Temple's inequality by Wick ordering in two dimensions

(a) A particle in two dimensions has H = −∇² + V with V = x⁴/2 + y⁴/10 − x²y/5 + 4y² (ħ²/2m = 1). E₀ is its lowest energy. Enclose E₀ from the mean and variance of H in a Gaussian.
(b) As in (a), with V = x⁴/2 + y⁴/10 − x²y/5 + 4x² + 4y².

Bounds are rounded outwards (lower ones down, upper ones up), and energy variances are rounded up. Gaps and percentages come from the rounded numbers as printed.

(a) The ground state is unchanged by every reversal of coordinates that keeps V; let E₁ be the next such level. With V₀ = x² + 4y²,
  V − V₀ = (1/2)(x² − y/5 − 1)² + (1/10)(y² − 5/3)² + (47/150)(y − 15/47)² − 685/846
V₀'s first such excited state is the one that grows as x² times its Gaussian, at 1 + 2 + 2 + 2 = 7, so E₁ ≥ 7 − 685/846 > 61/10 = ρ. If E₁ ≥ ρ, then (H − E₀)(H − ρ) ≥ 0, so a state of mean energy η < ρ and variance σ² gives Temple's bounds η − σ²/(ρ − η) ≤ E₀ ≤ η.

If a Gaussian φ² gives x the variance α, the Wick powers :x²: = x² − α, :x³: = x³ − 3αx and :x⁴: = x⁴ − 6αx² + 3α² are orthogonal, with ⟨(:xⁿ:)²⟩ = n!αⁿ. Mixed powers are their products. In them, the constant term of Hφ/φ is η and the rest gives σ².

Take φ = e^(−x²/2 − y²), with variances (1/2, 1/4). Then
  Hφ/φ = x⁴/2 + y⁴/10 − x²y/5 − x² + 3
    = (1/2):x⁴: + (1/10):y⁴: − (1/5):x²y: + (1/2):x²: + (3/20):y²: − (1/10):y: + 463/160
  σ² = (1/2)²(3/2) + (1/10)²(3/32) + (1/5)²(1/8) + (1/2)²(1/2) + (3/20)²(1/8) + (1/10)²(1/4) ≤ 0.512
with 73% of that from :x⁴:. So η = 463/160 and E₀ ≥ 463/160 − 0.512/(61/10 − 463/160) > 2.734.

Take φ = e^(−5x²/8 − y²), with variances (2/5, 1/4). Then
  Hφ/φ = x⁴/2 + y⁴/10 − x²y/5 − 25x²/16 + 13/4
    = (1/2):x⁴: + (1/10):y⁴: − (1/5):x²y: − (29/80):x²: + (3/20):y²: − (2/25):y: + 2307/800
  σ² = (1/2)²(384/625) + (1/10)²(3/32) + (1/5)²(2/25) + (29/80)²(8/25) + (3/20)²(1/8) + (2/25)²(1/4) ≤ 0.205
with 75% of that from :x⁴:. So η = 2307/800 and E₀ ≥ 2307/800 − 0.205/(61/10 − 2307/800) > 2.820.

So 2.820 ≤ E₀ ≤ 2.884, a gap of 2.2% of the zero-point energy. Numerically (uncertified) E₀ ≈ 2.8591. On the same scale the lower bounds 2.734 and 2.820 miss it by 4.4% and 1.4%, and the upper bounds 2.894 and 2.884 by 1.2% and 0.87%.

(b) With V₀ = 4x² + 4y²,
  V − V₀ = (1/2)(x² − y/5)² + (1/10)(y² − 5/3)² + 47y²/150 − 5/18
V₀'s first such excited state is the one that grows as y times its Gaussian, at 2 + 2 + 4 = 8, so E₁ ≥ 8 − 5/18 > 77/10 = ρ.

Take φ = e^(−x² − y²), with variances (1/4, 1/4). Then
  Hφ/φ = x⁴/2 + y⁴/10 − x²y/5 + 4
    = (1/2):x⁴: + (1/10):y⁴: − (1/5):x²y: + (3/4):x²: + (3/20):y²: − (1/20):y: + 329/80
  σ² = (1/2)²(3/32) + (1/10)²(3/32) + (1/5)²(1/32) + (3/4)²(1/8) + (3/20)²(1/8) + (1/20)²(1/4) ≤ 0.0994
with 71% of that from :x²:. So η = 329/80 and E₀ ≥ 329/80 − 0.0994/(77/10 − 329/80) > 4.0847.

Take φ = e^(−13x²/12 − y²), with variances (3/13, 1/4). Then
  Hφ/φ = x⁴/2 + y⁴/10 − x²y/5 − 25x²/36 + 25/6
    = (1/2):x⁴: + (1/10):y⁴: − (1/5):x²y: − (1/468):x²: + (3/20):y²: − (3/65):y: + 333001/81120
  σ² = (1/2)²(1944/28561) + (1/10)²(3/32) + (1/5)²(9/338) + (1/468)²(18/169) + (3/20)²(1/8) + (3/65)²(1/4) ≤ 0.0224
with 76% of that from :x⁴:. So η = 333001/81120 and E₀ ≥ 333001/81120 − 0.0224/(77/10 − 333001/81120) > 4.0988.

So 4.0988 ≤ E₀ ≤ 4.1051, a gap of 0.15% of the zero-point energy. Numerically (uncertified) E₀ ≈ 4.10355. On the same scale the lower bounds 4.0847 and 4.0988 miss it by 0.46% and 0.12%, and the upper bounds 4.1125 and 4.1051 by 0.22% and 0.038%.